Random springs in a harmonic chain: the zero-point energy

Atoms of mass 1 on the infinite chain have one displacement x each. A site has 2 neighbours. A bond costs ½K(x_i − x_j)², with K = 1, and each site has a tether ½x². Independently, with probability 2/3, each bond has its stiffness multiplied by 1/9.
Bound the quantum ground-state energy per atom, e, with ħ = 1.

Bounds and ranges, including those in percent, are rounded outwards (lower ends down, upper ends up). Gaps and other percentages come from the printed bounds.

Let ξ = 1 or 1/9 be the factor on a bond's stiffness, so that ξ_k = ⟨ξᵏ⟩ = 11/27, 83/243, 731/2187, 6563/19683. With D the force-constant matrix in mass-weighted coordinates, e = ½ tr √D per atom. This is 0.838804 to 0.838805 if every ξ = 1, and 0.551619 to 0.551620 if every ξ = 1/9. It is jointly concave in the ξ's and, as a trace norm, jointly convex in their square roots. By Jensen's inequality, the uniform crystal with ξ = 11/27 gives e ≤ 0.6647, and that with ξ = 25/81 = ⟨√ξ⟩² gives e ≥ 0.6298. Raising one ξ lowers D^(−1/2), and with it the slope of e in any other, so e is also concave in the probability. Two pure domains thus give e ≥ 1/3 × 0.838804 + 2/3 × 0.551619 ≥ 0.6473.

At most μ₀ = 1 mode per atom can have ω > 0. The moments μ_k = tr Dᵏ per atom are sums over closed walks on the springs. Staying on one has the weight K(1/m_i + 1/m_j), and stepping to another at the same atom ±K/m (a tether is a spring with one end fixed). Using one bond j times brings a factor ξ_j:
μ₁ = 1 + 2ξ₁ = 49/27
μ₂ = 1 + 4ξ₁ + 4ξ₂ + 2ξ₁² = 3155/729
μ₃ = 1 + 6ξ₁ + 12ξ₂ + 6ξ₁² + 8ξ₃ + 12ξ₁ξ₂ = 28175/2187
μ₄ = 1 + 8ξ₁ + 24ξ₂ + 12ξ₁² + 32ξ₃ + 48ξ₁ξ₂ + 16ξ₄ + 32ξ₁ξ₃ + 18ξ₂² + 4ξ₁²ξ₂ ≈ 43.84328

Now 2e sums ω over the modes, and μ_k sums ω²ᵏ. By Hölder's inequality, e ≤ ½√(μ₀μ₁) ≤ 0.6736 and e ≥ ½√(μ₁³/μ₂) ≥ 0.5876. Polynomials that are nonnegative for ω ≥ 0 and have no odd power beyond ω, summed over the modes, do better:
(ω − 1)²(ω − 2)²(ω² + 6ω + 11) = ω⁶ − 12ω⁴ + 75ω² − 108ω + 44 ≥ 0, so 216e ≤ 44μ₀ + 75μ₁ − 12μ₂ + μ₃, or e ≤ 0.6531.
ω(ω − 1)²(ω − 2)²(11ω³ + 66ω² + 139ω + 108) = 11ω⁸ − 114ω⁶ + 411ω⁴ − 740ω² + 432ω ≥ 0, so 864e ≥ 740μ₁ − 411μ₂ + 114μ₃ − 11μ₄, or e ≥ 0.6372.

Such polynomials with n double roots need the moments up to μ_2n, and the best roots are Gauss nodes. The moments are exact, from an expansion in the fluctuations of ξ with the listed number of terms.
n | μ_2n/μ_(2n−1) | terms | e ≥ | e ≤ | gap/upper bound | seconds from n − 1 to n
2 | 3.40 | 24 | 0.6457 | 0.6522 | 1.0% | 0.002
3 | 3.83 | 64 | 0.65091 | 0.65150 | 0.091% | 0.002
4 | 4.04 | 156 | 0.651348 | 0.651441 | 0.014% | 0.003
5 | 4.18 | 356 | 0.651424 | 0.651436 | 0.0018% | 0.004
6 | 4.27 | 784 | 0.651433 | 0.651435 | 0.00031% | 0.005
In all, 0.651433 ≤ e ≤ 0.651435.

The random mixture lies 0.630% to 0.632% above two pure domains. At other probabilities, with n = 15:
probability | μ₁ | μ₂ | e ≥ | e ≤ | excess over domains
0.1 | 127/45 | 6689/675 | 0.811823 | 0.811824 | 0.214% to 0.215%
0.25 | 23/9 | 25/3 | 0.770580 | 0.770581 | 0.465% to 0.466%
0.5 | 19/9 | 475/81 | 0.699874 | 0.699875 | 0.670% to 0.671%
0.75 | 5/3 | 97/27 | 0.626840 | 0.626841 | 0.549% to 0.550%
0.9 | 1.4 | 523/225 | 0.581962 | 0.581963 | 0.279% to 0.281%